Three-index conditions on a few orbitals: HGeC, (7e, 7o)

The model geometry is Cs, with these bond lengths in Å: Ge–C 1.77; Ge–H 1.55. Angle: H–Ge–C 123°. H is the Coulomb Hamiltonian of 7 electrons in the 7 natural orbitals of a ²A′ CASSCF/cc-pVDZ solution, with 16 inner orbitals (12 a′, 4 a″) kept full. This finite model is defined by its integrals in double precision, and its lower bounds say nothing about the continuum.

Orbitals (Cs labels; main atomic weights):
1 (a′): σ(Ge–C); C 2s 52%, Ge 4p 26%
2 (a″): π(Ge–C); C 2p 54%, Ge 4p 46%
3 (a′): mixed; Ge 4p 31%, C 2p 30%, Ge 4s 21%
4 (a′): on C; C 2p 74%, C 2s 13%
5 (a′): in-plane π*(Ge–C); C 2p 60%, Ge 4p 24%
6 (a″): π*(Ge–C); Ge 4p 54%, C 2p 46%
7 (a′): σ*(Ge–C); Ge 4p 39%, C 2p 22%, Ge 4s 18%

The determinant Φ with occupations |2221000⟩ and unpaired spins up lies at −2113.5372 hartree. E is H's lowest doublet eigenvalue, in millihartree (mEh) from there, and −E will be called the correlation energy. On which orbitals must T1 and T2′ be imposed to mend the DQG lower bound?

Energy bounds are rounded outwards (lower ones down, upper ones up). The gaps and percentages that follow come from the printed numbers.

⟨H⟩ is linear in the one- and two-electron density matrices (the moments), so its minimum under conditions that every state obeys is a lower bound, here certified in interval arithmetic. The minimizing moments are called the optimum. With annihilators a, occupations n = a†a and their total N, ⟨B†B⟩ ≥ 0 for any linear combination B of monomials aa (D), a†a† (Q) or a†a (G). For aaa (T1) or a†aa (T2), the three-electron terms cancel in ⟨B†B + BB†⟩ ≥ 0. T2′ is ⟨B†B + CC†⟩ ≥ 0, where C is of type a†aa and B adds single annihilators to it. With S_z = S = 1/2, the sum rules are ⟨X(N↑ − 4)⟩ = ⟨X(N↓ − 3)⟩ = ⟨XS₊⟩ = 0 for X = 1 or a†a.

Full CI (404 ²A′ functions) gives a state Ψ with the leading weights |2221000⟩ 0.811, |2201200⟩ 0.047, |2111110⟩ 0.033, |2021020⟩ 0.031, |2121010⟩ 0.015, |2202100⟩ 0.0091 and occupations 1.975, 1.851, 1.806, 1.005, 0.187, 0.152, 0.024. Another doublet lies only about 37 mEh higher, so an optimum may resemble a mixture of states more than Ψ. Ψ proves E ≤ −132.214 and is numerically exact, so a lower bound's gap to that is its own slack. DQG gives E ≥ −153.9 in 0.5 s, a gap of 21.686 mEh, or 16% of the correlation energy.

Restricted to k orbitals, T1 and T2′ are matrices with one row for each operator, or C(2k,3) + 2k C(2k,2) + 2k rows. The DQG optimum, with (uncertified) occupations 1.959, 1.780, 1.789, 1.055, 0.218, 0.164, 0.035, violates them by over 10⁻⁵ on 6 of the 21 pairs, 28 of the 35 triples and 35 of the 35 quadruples of orbitals. An eigenvalue is the least value of a condition's mean square over B with coefficients of norm 1. Each line below adds the conditions on one of the most violated sets to DQG, or on all sets of a size at once, as separate matrices.
orbitals | rows | lowest eigenvalue | E ≥ | DQG gap closed
{2,6} | 32 | −0.015 | −153.7 | 0.9%
{2,3} | 32 | −0.0042 | −153.9 | 0%
{2,3,6} | 116 | −0.016 | −153.5 | 1.8%
{2,6,7} | 116 | −0.016 | −153.6 | 1.4%
{1,2,6} | 116 | −0.015 | −153.6 | 1.4%
{2,3,5,6} | 288 | −0.026 | −152.5 | 6.5%
{2,3,4,6} | 288 | −0.018 | −153.1 | 3.7%
{2,4,6,7} | 288 | −0.018 | −153.5 | 1.8%
{1,3,4,5} | 288 | −0.017 | −152.21 | 7.8%
all pairs | 672 | – | −153.6 | 1.4%
all triples | 4060 | – | −152.7 | 5.5%

Now grow the best of those quadruples, 1 [σ(Ge–C)], 3 [mixed], 4 [on C] and 5 [in-plane π*(Ge–C)], by adding each time the orbital that exposes the lowest eigenvalue. The DQG optimum violates T1 on the set. Take B₁ = a₅↓a₄↓a₃↑ and B₂ = a₅↓a₄↓a₄↑ (braces are anticommutators).
rounded mean of | Ψ | DQG
{B₁†, B₁} = n₃↑n₄↓n₅↓ + (1−n₃↑)(1−n₄↓)(1−n₅↓) = 1 − n₃↑ − n₄↓ − n₅↓ + n₃↑n₄↓ + n₃↑n₅↓ + n₄↓n₅↓ | 0.018 | 0.010
{B₂†, B₂} = n₄↑n₄↓n₅↓ + (1−n₄↑)(1−n₄↓)(1−n₅↓) | 0.007 | 0.003
{B₁†, B₂} = [n₄↓n₅↓ − (1−n₄↓)(1−n₅↓)]a†₃↑a₄↑ = −(1 − n₄↓ − n₅↓)a†₃↑a₄↑ | 0.005 | 0.015
In the last column the cross term's size exceeds the Cauchy–Schwarz limit √(0.010×0.003) = 0.005. For B = B₁ − B₂, ⟨B†B + BB†⟩ = 0.010 + 0.003 − 2×0.015 = −0.017, against 0.015 in Ψ.
The DQG optimum violates T2′ on the set. Take B₁ = a†₁↓a₄↓a₃↑, B₂ = a†₁↓a₄↓a₄↑ and B₃ = a†₁↓a₄↓a₁↑.
rounded mean of | Ψ | DQG
{B₁†, B₁} = (1−n₁↓)n₃↑n₄↓ + n₁↓(1−n₃↑)(1−n₄↓) = n₁↓ − n₁↓n₃↑ − n₁↓n₄↓ + n₃↑n₄↓ | 0.0786 | 0.0755
{B₂†, B₂} = (1−n₁↓)n₄↑n₄↓ + n₁↓(1−n₄↑)(1−n₄↓) | 0.0128 | 0.0144
{B₃†, B₃} = n₁↑(1−n₁↓)n₄↓ + (1−n₁↑)n₁↓(1−n₄↓) | 0.0086 | 0.0080
{B₁†, B₂} = [(1−n₁↓)n₄↓ − n₁↓(1−n₄↓)]a†₃↑a₄↑ = −(n₁↓ − n₄↓)a†₃↑a₄↑ | 0.0196 | 0.0274
{B₁†, B₃} = [(1−n₁↓)n₄↓ − n₁↓(1−n₄↓)]a†₃↑a₁↑ = −(n₁↓ − n₄↓)a†₃↑a₁↑ | 0.0015 | 0.0078
{B₂†, B₃} = [(1−n₁↓)n₄↓ − n₁↓(1−n₄↓)]a†₄↑a₁↑ = −(n₁↓ − n₄↓)a†₄↑a₁↑ | −0.0034 | −0.0037
For B = B₁ − 2B₂ − 2B₃, the last column gives ⟨B†B + BB†⟩ = 0.0755 + 4×0.0144 + 4×0.0080 − 4×0.0274 − 4×0.0078 − 8×0.0037 = −0.0053, against 0.0526 in Ψ. With 288 rows on {1,3,4,5} (0.7 s), E ≥ −152.21: 7.8% of the DQG gap is closed.

Adding orbital 2, 6 or 7 would expose an eigenvalue of −0.0084, −0.0096 or −0.016, so 7 [σ*(Ge–C)] is next. The previous optimum violates T1 on the enlarged set. For B = a₇↓a₅↓a₁↓, {B†, B} = n₁↓n₅↓n₇↓ + (1−n₁↓)(1−n₅↓)(1−n₇↓) = 1 − n₁↓ − n₅↓ − n₇↓ + n₁↓n₅↓ + n₁↓n₇↓ + n₅↓n₇↓ has the mean 0.004 in Ψ, but −0.002 in that optimum.
The previous optimum violates T2′ on the enlarged set. Take B₁ = a†₃↑a₅↓a₁↓, B₂ = a†₃↑a₄↓a₁↓, B₃ = a†₃↑a₇↓a₁↓ and B₄ = a†₁↑a₇↓a₁↓.
rounded mean of | Ψ | optimum
{B₁†, B₁} = n₁↓(1−n₃↑)n₅↓ + (1−n₁↓)n₃↑(1−n₅↓) = n₃↑ − n₁↓n₃↑ + n₁↓n₅↓ − n₃↑n₅↓ | 0.0686 | 0.0657
{B₂†, B₂} = n₁↓(1−n₃↑)n₄↓ + (1−n₁↓)n₃↑(1−n₄↓) | 0.0214 | 0.0268
{B₃†, B₃} = n₁↓(1−n₃↑)n₇↓ + (1−n₁↓)n₃↑(1−n₇↓) | 0.0061 | 0.0053
{B₄†, B₄} = (1−n₁↑)n₁↓n₇↓ + n₁↑(1−n₁↓)(1−n₇↓) | 0.0060 | 0.0033
{B₁†, B₂} = [n₁↓(1−n₃↑) − (1−n₁↓)n₃↑]a†₅↓a₄↓ = (n₁↓ − n₃↑)a†₅↓a₄↓ | −0.0274 | −0.0330
{B₁†, B₃} = [n₁↓(1−n₃↑) − (1−n₁↓)n₃↑]a†₅↓a₇↓ = (n₁↓ − n₃↑)a†₅↓a₇↓ | −0.0033 | −0.0088
{B₁†, B₄} = −[n₁↓ + (1−n₁↓)]a†₁↑a†₅↓a₇↓a₃↑ = −a†₁↑a†₅↓a₇↓a₃↑ | 0.0041 | 0.0031
{B₂†, B₃} = [n₁↓(1−n₃↑) − (1−n₁↓)n₃↑]a†₄↓a₇↓ = (n₁↓ − n₃↑)a†₄↓a₇↓ | −0.0014 | −0.0024
{B₂†, B₄} = −[n₁↓ + (1−n₁↓)]a†₁↑a†₄↓a₇↓a₃↑ = −a†₁↑a†₄↓a₇↓a₃↑ | −0.0008 | 0.0023
{B₃†, B₄} = −[n₁↓n₇↓ − (1−n₁↓)(1−n₇↓)]a†₁↑a₃↑ = (1 − n₁↓ − n₇↓)a†₁↑a₃↑ | 0.0002 | 0.0034
For B = B₁ + B₂ + 2B₃ − 2B₄, the last column gives ⟨B†B + BB†⟩ = 0.0657 + 0.0268 + 4×0.0053 + 4×0.0033 − 2×0.0330 − 4×0.0088 − 4×0.0031 − 4×0.0024 − 4×0.0023 − 8×0.0034 = −0.0327, against 0.0500 in Ψ. With 580 rows on {1,3,4,5,7} (1.4 s), E ≥ −147.15: 31% of the DQG gap is closed.

Adding orbital 2 or 6 would expose an eigenvalue of −0.012 or −0.013, so 6 [π*(Ge–C)] is next. The previous optimum violates T1 on the enlarged set. Take B₁ = a₆↓a₄↓a₃↑ and B₂ = a₆↓a₅↓a₃↑.
rounded mean of | Ψ | optimum
{B₁†, B₁} = n₃↑n₄↓n₆↓ + (1−n₃↑)(1−n₄↓)(1−n₆↓) = 1 − n₃↑ − n₄↓ − n₆↓ + n₃↑n₄↓ + n₃↑n₆↓ + n₄↓n₆↓ | 0.059 | 0.059
{B₂†, B₂} = n₃↑n₅↓n₆↓ + (1−n₃↑)(1−n₅↓)(1−n₆↓) | 0.017 | 0.014
{B₁†, B₂} = [n₃↑n₆↓ − (1−n₃↑)(1−n₆↓)]a†₄↓a₅↓ = −(1 − n₃↑ − n₆↓)a†₄↓a₅↓ | 0.024 | 0.034
In the last column the cross term's size exceeds the Cauchy–Schwarz limit √(0.059×0.014) = 0.029. For B = B₁ − 2B₂, ⟨B†B + BB†⟩ = 0.059 + 4×0.014 − 4×0.034 = −0.021, against 0.031 in Ψ.
The previous optimum violates T2′ on the enlarged set. Take B₁ = a†₃↓a₅↑a₃↑, B₂ = a†₇↓a₇↑a₅↑ and B₃ = a†₆↓a₆↑a₅↑.
rounded mean of | Ψ | optimum
{B₁†, B₁} = n₃↑(1−n₃↓)n₅↑ + (1−n₃↑)n₃↓(1−n₅↑) = n₃↓ − n₃↑n₃↓ + n₃↑n₅↑ − n₃↓n₅↑ | 0.02163 | 0.01917
{B₂†, B₂} = n₅↑n₇↑(1−n₇↓) + (1−n₅↑)(1−n₇↑)n₇↓ | 0.00518 | 0.00559
{B₃†, B₃} = n₅↑n₆↑(1−n₆↓) + (1−n₅↑)(1−n₆↑)n₆↓ | 0.01069 | 0.00477
{B₁†, B₂} = −[n₅↑ + (1−n₅↑)]a†₃↑a†₇↓a₇↑a₃↓ = −a†₃↑a†₇↓a₇↑a₃↓ | −0.00056 | −0.00097
{B₁†, B₃} = −[n₅↑ + (1−n₅↑)]a†₃↑a†₆↓a₆↑a₃↓ = −a†₃↑a†₆↓a₆↑a₃↓ | −0.00395 | −0.00667
{B₂†, B₃} = [n₅↑ + (1−n₅↑)]a†₆↓a†₇↑a₇↓a₆↑ = a†₆↓a†₇↑a₇↓a₆↑ | −0.00265 | −0.00380
For B = B₁ + 2B₂ + 3B₃, the last column gives ⟨B†B + BB†⟩ = 0.01917 + 4×0.00559 + 9×0.00477 − 4×0.00097 − 6×0.00667 − 12×0.00380 = −0.00504, against 0.08082 in Ψ. With 1,024 rows on {1,3,4,5,6,7} (2.3 s), E ≥ −144.08: 45% of the DQG gap is closed.

Orbital 2 [π(Ge–C)] comes last. With 1,652 rows on {1,2,3,4,5,6,7} (6.7 s), E ≥ −133.913: 92% of the DQG gap is closed, and 1.699 mEh (1.3% of the correlation energy) is left.

Leaving one orbital out loses part of the full gain, from DQG to T1 and T2′ on all orbitals:
orbital | occupation in Ψ | E ≥ | share of the full gain lost
1 [σ(Ge–C)] | 1.975 | −147.98 | 70%
2 [π(Ge–C)] | 1.851 | −144.08 | 51%
3 [mixed] | 1.806 | −147.06 | 66%
4 [on C] | 1.005 | −146.31 | 62%
5 [in-plane π*(Ge–C)] | 0.187 | −144.45 | 53%
6 [π*(Ge–C)] | 0.152 | −144.89 | 55%
7 [σ*(Ge–C)] | 0.024 | −145.67 | 59%